Exactly solvable pieces for the spin-1/2 Heisenberg model on the star lattice, J = (1, −1/2)

Spins 1/2 sit on the infinite star lattice (3.12²). Its 2D cell has six sites (A1 to A6), and A6(0,−1) is A6 shifted by (0,−1) cells. Each cell's nine bonds form two symmetry classes:
class 1, J₁ = 1: A1–A2, A1–A3, A2–A3, A4–A5, A4–A6, A5–A6 (making triangles)
class 2, J₂ = −1/2: A1–A6(0,−1), A2–A4, A3–A5(−1,0) (making dimers)
H = Σ J Sᵢ·Sⱼ counts each bond once, with ħ = 1. Bound the ground-state energy per site, e.

Decimal bounds are rounded outwards (lower ones down, upper ones up). Gaps and percentages come from the printed numbers.

Let cₖ be the mean of ⟨S·S⟩ over class k. The classes have 1 and 1/2 bonds per site, so e = c₁ − (1/4)c₂. An operator inequality on a small piece, averaged over its symmetry copies, constrains c₁ and c₂ in any state. Minimizing e under such constraints gives a lower bound. A piece's sites are numbered as listed, and a sum of spins shares its letter with its quantum number.

Single bonds allow −3/4 ≤ c₁, c₂ ≤ 1/4, so e ≥ −13/16, with the optimum c = (−3/4, 1/4).

Stars.
(a) On the two-arm star {A1, A2, A3}, K = S₂+S₃ and T = S₁+K give S₁·K = (1/2)T(T+1) − (1/2)K(K+1) − 3/8, with minimum −1 at (K, T) = (1, 1/2) (next 0 at (0, 1/2), then 1/2 at (1, 3/2)). Its two bonds of class 1 give 2c₁ ≥ −1, which the last optimum's −3/2 violates.
By c₂ ≤ 1/4 and (a), e = (1/4)(−c₂) + (1/2)(2c₁) ≥ −1/16 − 1/2 = −9/16, now at c = (−1/2, 1/4).

Simplices.
(b) On the triangle {A1, A2, A3}, T = S₁+S₂+S₃ gives S₁·S₂ + S₁·S₃ + S₂·S₃ = (1/2)T(T+1) − 9/8, with minimum −3/4 at T = 1/2 (next 3/4 at 3/2). Its three bonds of class 1 give 3c₁ ≥ −3/4, which the last optimum's −3/2 violates.
By c₂ ≤ 1/4 and (b), e = (1/4)(−c₂) + (1/3)(3c₁) ≥ −1/16 − 1/4 = −5/16, now at c = (−1/4, 1/4).

Pieces with weighted inner bonds.
(c) On the tailed triangle {A1, A6(0,−1), A2, A3}, K = S₃+S₄, L = S₂+K and T = S₁+L give 2S₁·L + S₃·S₄ = T(T+1) − L(L+1) + (1/2)K(K+1) − 3/2, with minimum −9/4 at (K, L, T) = (0, 1/2, 0) and (1, 3/2, 1) (next −5/4 at (1, 1/2, 0)). Its bonds 1–3, 1–4, 3–4 (class 1) and 1–2 (class 2), counted with their weights, give 5c₁ + 2c₂ ≥ −9/4, which the last optimum's −3/4 satisfies.
They gain nothing, as c = (−1/4, 1/4) still satisfies all 3 inequalities kept for these pieces. The others are −3c₁ ≥ −3/4, from weights 1 (2–3) and −2 (1–2, 1–3) on the triangle {A1, A2, A3}; and −3c₁ − 2c₂ ≥ −5/4, from weights 1 (3–4) and −2 (1–2, 1–3, 1–4) on the tailed triangle {A1, A6(0,−1), A2, A3}.

Trial states give upper bounds.
Point the spins in a plane, with A1 at 0°, A2 at 120°, A3 at 240°, A4 at 120°, A5 at 240°, A6 at 0° in every cell. Then c₁ = (1/4)cos 120° and c₂ = (1/4)cos 0°, so e ≤ −3/16 = −0.1875.
Put A3 and A5 down and A1, A2, A4 and A6 up in every cell. Then 4 of 6 and 0 of 3 bonds are antiparallel, so c = (−1/12, 1/4) and e ≤ −7/48 < −0.1458.
On each antiparallel bond, with i up and j down, now apply exp(−2iθ SˣᵢSʸⱼ), and write s = sin θ, u = cos θ. These gates commute, and a partner of spin S shortens a site's mean spin by u^(2S). Summing 2S over a site's partners gives m = 1 (A1, A2, A4, A6) and 2 (A3, A5). With g = uᵐ⁻¹, a gated bond's ⟨S·S⟩ is multiplied by gᵢgⱼ + s(gᵢ + gⱼ), and any other's by u^(2S) for each partner that its ends don't share:
  c₁ = 1/12 − (1/6)u − (1/6)s − (1/6)su
  c₂ = (1/6)u² + (1/12)u⁴
At s = 0.62, c ≈ (−0.2318, 0.1342) and e ≤ −0.2653.
Or isolate the bonds {A1, A3} and {A5, A6} and the bond {A2, A4}, repeated in every cell. Rotation-averaged ground states make all other bonds vanish. So e ≤ (−2 × 3/4 − 1/8)/6 = −13/48 < −0.2708.

Each row keeps the pieces above it, except in the last column. Gaps run from the exact fractions above to the −13/48 of the product of pieces, relative to its magnitude.
pieces added | inequalities kept for these pieces (the strongest for each left side) | e ≥ | gap | e ≥ from these and single bonds
single bonds | 4 | −0.8125 | 200% | −0.8125
stars | 3 | −0.5625 | 108% | −0.5625
simplices | 1 | −0.3125 | 15% | −0.3125
pieces with weighted inner bonds | 3 | −0.3125 | 15% | −0.6125
The last column also rests on:
  for pieces with weighted inner bonds, e = (13/20)(−c₂) + (1/5)(5c₁ + 2c₂) ≥ −13/80 − 9/20 = −49/80
Of the inequalities kept in all rows together, two aren't printed above, as no bound in the table needs them.

So −0.3125 ≤ e ≤ −0.2708. The product of pieces, with c = (−1/4, 1/12), leaves slack 1/6 in c₂ ≤ 1/4 and 0 in (b). Multiplied by 1/4 and 1/3, that is 100% and 0% of the gap of 1/24. With e ≤ −13/48, single bonds and the lettered inequalities force −0.250 ≤ c₁ ≤ −0.208; c₂ ≥ 0.083.